¹²B in the p3/2–p1/2 shell model with a surface delta force

¹²B is modelled as three protons and five neutrons outside an inert ⁴He core, in the finite basis of the orbits 0p3/2 and 0p1/2 at ε = 0 and 3 MeV. They interact only through the surface delta force −4πA δ(Ω₁₂), with all radial integrals set to 1 and A = 1.2 MeV for pairs of isospin 0 and 2 MeV for isospin 1. Bound the ground-state energy E, the lowest of 28 levels.

After allowing for any numerical error, bounds are rounded outwards (lower ones down, upper ones up). Gaps come from the printed numbers, and each set of other percentages is rounded to sum to 100%, counting any unlisted rest.

Diagonal elements of the interaction V, in MeV:
p3/2–p3/2, J = 0…3: −4.00, −1.44, −0.80, −1.44
p3/2–p1/2, J = 1, 2: −2.40, −1.44 (T = 0) and 0, −1.60 (T = 1)
p1/2–p1/2, J = 0, 1: −2.00, −1.20
Between J = 0 pairs in p3/2, p1/2, V ≈ [−4.00, −2.83; −2.83, −2.00].

Average over all determinants of protons (p3/2)³, neutrons (p3/2)⁴ (p1/2)¹. Pair counts times means of the unrounded V, isospin 0 then 1, are 7.5·(−1.440) + 13.5·(−1.333) for p3/2–p3/2 and 1.5·(−1.800) + 5.5·(−1.000) for p3/2–p1/2. With Σε = 3, this centroid gives E ≤ −33.99.

H is the sum over 28 pairs of V + (ε₁ + ε₂)/7, whose lowest eigenvalues, with their (J, T), are at least −5.741 (0, 1), −3.330 (1, 0), −2.133 (2, 1) and −1.441 (3, 0). So E ≥ 28·(−5.741) ≥ −160.75. By Yang's bound one pair state holds at most 8·6/(2·12) = 2 pairs, so filling the multiplets gives E ≥ 6·(−5.741) + 6·(−3.330) + 16·(−2.133) ≥ −88.56.

Minimizing ⟨H⟩ over two-body density matrices that obey necessary conditions gives a lower bound. Coupled to good angular momentum, the matrix has 15 entries, with ⟨T²⟩ ≥ 2. D, Q and G require ⟨O†O⟩ ≥ 0 for O = aa, a†a† and a†a, and T1 and T2 require ⟨O†O + OO†⟩ ≥ 0 for a†a†a† and a†a†a, in blocks labelled by the rank and isospin of O. Where a row's optimum clearly violates a block not yet imposed, one is named. The last row gives up isospin averaging, to fix exactly Z = 3 valence protons.
conditions | blocks, largest size | E ≥ | gap | violated eigenvalue | time
D | 6, 3 | −160.73 | 2082% | G(1, 0): −4.4 | 20 ms
DQ | 12, 3 | −57.78 | 367% | G(1, 0): −1.0 | 30 ms
DG | 14, 4 | −42.72 | 116% | Q(1, 0): −0.11 | 30 ms
DQG | 20, 4 | −41.09 | 88% | T2(3/2, 1/2): −0.069 | 30 ms
+T1 | 27, 5 | −41.01 | 87% | T2(1/2, 1/2): −0.037 | 40 ms
+T2 | 36, 17 | −40.74 | 83% | – | 80 ms
+sharp Z | 40, 33 | −36.52 | 12% | – | 0.2 s
From above, Hartree–Fock (70 ms) gives −34.54 and diagonalization (28 states, 10 ms) gives −35.79. So −36.52 ≤ E ≤ −35.79 MeV, with the lower bound from the +sharp Z row, whose own certificate isn't printed. Gaps to that upper bound are shares of 6.00 MeV, the depth of V's lowest eigenvalue.

In the trial state, the DQG certificate's squares make up its gap of 5.30 MeV (G 93%, Q 7%). Of its 8 G blocks, these matter most. Listed, from unrounded values, are the lowest eigenvalue at the DQ optimum, the MeV lost if the block is dropped, its squares' value in the trial state, and the main transitions in its leading square.
block | eigenvalue | loss | value | transitions
(1, 0) | −1.00 | 7.6 | 4.59 | 50% p3/2→p3/2, 39% p1/2→p3/2, 10% p3/2→p1/2
(2, 0) | −0.69 | 1.1 | 0.36 | 75% p1/2→p3/2, 25% p3/2→p1/2

The orbits' occupations (uncertified), and the number of pairs in the fullest J = 0 isotriplet, with I the total spin:
optimum | p3/2 | p1/2 | pairs | ⟨I²⟩
DQ | 6.00 | 2.00 | 6.84 | −18.0
DQG | 6.31 | 1.69 | 2.81 | 0.0
+T1 | 6.25 | 1.75 | 2.92 | 0.0
+T2 | 6.38 | 1.62 | 2.86 | 0.0
Hartree–Fock | 6.87 | 1.13 | 2.15 | 6.4
diagonalization | 6.54 | 1.46 | 2.13 | 2.0

With ⟨H⟩ ≤ −35.79 added, the last rung proves that the lowest state has, on average, 5.79 to 6.80 nucleons in p3/2 and 1.20 to 2.21 in p1/2. So p3/2 holds at least 0.20 fewer than the 7 of simple filling.